Two coupled potential curves

(a) A particle on the line with two internal states has H = −d²/dx² + [[V₁, C], [C, V₂]] (ħ²/2m = 1), with V₁ = x², V₂ = x² − 4x + 4 and C = 3. Enclose its lowest energy E₀.
(b) As in (a), with C = 5.

Bounds are rounded outwards (lower ones down, upper ones up). Gaps and percentages come from the rounded numbers as printed.

(a) Each channel obeys −d²/dx² ≥ W′ − W² with a W of its own. So with Uᵢ = Vᵢ + Wᵢ′ − Wᵢ², H ≥ E if U₁ > E and (U₁ − E)(U₂ − E) ≥ C² everywhere.

The uncoupled oscillators' W₁ = x and W₂ = x − 2 give the constants 1 and 1, so E₀ ≥ 1 − √9 = −2.

Take W₁ = W₂ = 2x/3 − 2/3, and E = −7/5. Then
  U₁ − E = 5x²/9 + 8x/9 + 73/45 = (5/9)(x + 4/5)² + 19/15
  U₂ − E = 5x²/9 − 28x/9 + 253/45
  (U₁ − E)(U₂ − E) − C² = 25x⁴/81 − 100x³/81 + 34x²/27 − 4x/81 + 244/2025 = (25/81)x²(x − 2)² + (2/81)(x − 1)² + 194/2025
so E₀ ≥ −7/5 = −1.4.

Take W₁ = 5x/6 − 1/2 and W₂ = 5x/6 − 7/6, and E = −21/16. Then
  U₁ − E = 11x²/36 + 5x/6 + 91/48 = (11/36)(x + 15/11)² + 701/528
  U₂ − E = 11x²/36 − 37x/18 + 689/144
  (U₁ − E)(U₂ − E) − C² = 121x⁴/1296 − 121x³/324 + 851x²/2592 + 13x/144 + 491/6912 = (121/1296)(x² − 2x − 1/4)² + (1/648)(x − 1)² + 55/864
so E₀ ≥ −21/16 = −1.3125.

Upper bound. Put exp(−a(x − bᵢ)²/2) in channel i, with overlap exp(−a(b₁ − b₂)²/4). For a = 4/5, b₁ = 7/10 and b₂ = 13/10, the channels' energies are 2/5 + 5/8 + 49/100 = 303/200 and 2/5 + 5/8 + 49/100 = 303/200, and their coupling is 3e^(−9/125). So E₀ ≤ 303/200 − √(9e^(−18/125)) < −1.27659.

So −1.31250 ≤ E₀ ≤ −1.27659, a gap of 5.0% of the height above the lower adiabatic curve's minimum (0.723). Numerically (uncertified) E₀ ≈ −1.277439. On the same scale the lower bounds −2.00000, −1.40000 and −1.31250 miss it by 100%, 17% and 4.8%, and the upper by 0.12%.

(b) The uncoupled oscillators' W₁ = x and W₂ = x − 2 give the constants 1 and 1, so E₀ ≥ 1 − √25 = −4.

Take W₁ = W₂ = 4x/5 − 4/5, and E = −81/25. Then
  U₁ − E = 9x²/25 + 32x/25 + 17/5 = (9/25)(x + 16/9)² + 509/225
  U₂ − E = 9x²/25 − 68x/25 + 37/5
  (U₁ − E)(U₂ − E) − C² = 81x⁴/625 − 324x³/625 + 254x²/625 + 28x/125 + 4/25 = (81/625)(x² − 2x − 1/2)² + (11/625)(x − 1)² + 11/100
so E₀ ≥ −81/25 = −3.24.

Take W₁ = 5x/6 − 2/3 and W₂ = 5x/6 − 1, and E = −16/5. Then
  U₁ − E = 11x²/36 + 10x/9 + 323/90 = (11/36)(x + 20/11)² + 851/330
  U₂ − E = 11x²/36 − 7x/3 + 211/30
  (U₁ − E)(U₂ − E) − C² = 121x⁴/1296 − 121x³/324 + 529x²/810 − 151x/270 + 653/2700 = (x − 1)²[(121/1296)(x − 1)² + 301/3240] + 1801/32400
so E₀ ≥ −16/5 = −3.2.

For a = 7/8, b₁ = 13/16 and b₂ = 19/16, the channels' energies are 7/16 + 4/7 + 169/256 = 2991/1792 and 7/16 + 4/7 + 169/256 = 2991/1792, and their coupling is 5e^(−63/2048). So E₀ ≤ 2991/1792 − √(25e^(−63/1024)) < −3.17944.

So −3.20000 ≤ E₀ ≤ −3.17944, a gap of 2.5% of the height above the lower adiabatic curve's minimum (0.820). Numerically (uncertified) E₀ ≈ −3.179815. On the same scale the lower bounds −4.00000, −3.24000 and −3.20000 miss it by 100%, 7.3% and 2.5%, and the upper by 0.046%.